Magnetization steps of spins 1/2 on a polyhedron of 4 triangles, 6 quadrilaterals and 1 hexagon

All 12 sites have spin s = 1/2. H = Σ J Sᵢ·Sⱼ over 21 bonds:
J = 1 on the path 1–2–…–12, 1–3, 1–12, 2–8, 4–6, 4–8, 4–12, 5–11, 7–9, 8–12, 10–12
Bound the lowest energy E(S) of each total spin. With M the total Sᶻ, which M are provably the ground state's in H − hM?

Bounds on E(S) are rounded outwards (lower ones down, upper ones up), and the largest ε is rounded up. Gaps, steps and percentages come from the printed numbers.

The polarized state has E(6) = 21×0.25 = 5.25. A magnon Σ uᵢS⁻ᵢ lowers this by ε if εuᵢ = Σⱼ J sⱼ(uᵢ − uⱼ). Here Σⱼ J sⱼ is 1.5 on {1,2,3,5,6,7,9,10,11} and 2.5 on {4,8,12}, which leads to ε(ε − 1/2)(ε − 2)³(ε − 5/2)(ε³ − 6ε² + (41/4)ε − 39/8)² = 0. The largest ε is the top root of ε³ − 6ε² + (41/4)ε − 39/8, just under 3.4193 (2-fold). Magnons are bosons whose hard cores and SᶻSᶻ repulsion (J > 0) only raise the energy, so E(6 − k) ≥ 5.25 − 3.4193k, and ε is the saturation field.

For S = 3, split H − 2.5M into solvable pieces, whose minima add up to a lower bound. S(A) sums the spins on the sites A, and a ⊗ b → c gives the sizes of two spins and of their sum. M′ is a piece's own M:
  S₁·S₁₂ − M′ is least at 1/2 ⊗ 1/2 → 0: −0.75 − 1×0 = −0.75; likewise S₂·S₈ and S₃·S₄
  S₅·S₁₁ − M′ is least at 1/2 ⊗ 1/2 → 0: −0.75 − 1×0 = −0.75; likewise S₆·S₇ and S₉·S₁₀
  0.5 S(1,2,3)² − 1.5M′ is least at spin 1/2: 0.5×0.75 − 1.5×(1/2) = −0.375
  0.5 S(4,5,6)² − 1.5M′ is least at spin 1/2: 0.5×0.75 − 1.5×(1/2) = −0.375; likewise S(7,8,9)² and S(10,11,12)²
  0.5 S(4,8,12)² is least at spin 1/2: 0.5×0.75 = 0.375
The pieces' fields total 1.5 + 1 = 2.5 on every site. Subtract the squares' s(s+1) terms, 5.625. The sum is −3×0.75 − 3×0.75 − 0.375 − 3×0.375 + 0.375 − 5.625 = −11.25, so at M = S, E(S) ≥ −11.25 + 2.5S.

A moment bound minimizes ⟨H⟩ requiring only ⟨O†O⟩ ≥ 0 for spin polynomials O of a given degree (at degree 3, scalars and vectors on connected sites), and that S² acts as S(S+1) in the moments used. From degree 2 it also uses two facts about a sector's lowest state: ⟨[H, Sᵢ·Sⱼ×Sₖ]⟩ = 0, and ⟨[O, [H, O]]⟩ ≥ 0 for O = Σ c Sᵢ·Sⱼ. At S = 3 the sizes are 14 (<0.1 s), 279 (0.3 s) and 1057 (1 s) moments. Certified bounds on E(S), with the pieces retuned for each S:
S | multiplets | magnons ≥ | pieces ≥ | degree 1 ≥ | degree 2 ≥ | degree 3 ≥ | trial ≤
5 | 11 | 1.830 | 1.650 | −3.538 | 1.811 | 1.830 | 1.831
4 | 54 | −1.589 | −1.250 | −5.745 | −0.947 | −0.766 | −0.700
3 | 154 | −5.008 | −3.750 | −7.503 | −3.122 | −2.933 | −2.768
2 | 275 | −8.428 | −6.250 | −8.816 | −4.766 | −4.597 | −4.359
1 | 297 | −11.847 | −7.250 | −9.689 | −5.788 | −5.615 | −5.499
0 | 132 | −15.266 | −8.250 | −10.126 | −6.223 | −6.181 | −6.177

Relative to the spectrum's width, about 5.25 + 6.177 = 11.427, the worst gaps to the trial energies are 80% for magnons (at S = 0), 18% for pieces (at S = 0), 47% for degree 1 (at S = 5), 3.6% for degree 2 (at S = 2) and 2.1% for degree 3 (at S = 2).

M = S is lowest wherever its trial energy − hS is below the lower bound − hS′ of every other spin S′. That proves these steps below saturation:
  M = 0 between h = 0 and −5.615 + 6.177 = 0.562
  M = 1 between h = −5.499 + 6.181 = 0.682 and −4.597 + 5.499 = 0.902
  M = 2 between h = −4.359 + 5.615 = 1.256 and −2.933 + 4.359 = 1.426
  M = 3 between h = −2.768 + 4.597 = 1.829 and −0.766 + 2.768 = 2.002
  M = 4 between h = −0.7 + 2.933 = 2.233 and 1.83 + 0.7 = 2.53
  M = 5 between h = 1.831 + 0.766 = 2.597 and 5.25 − 1.831 = 3.419
The widest of these, at 5/6 of the full M, spans 24% of the saturation field.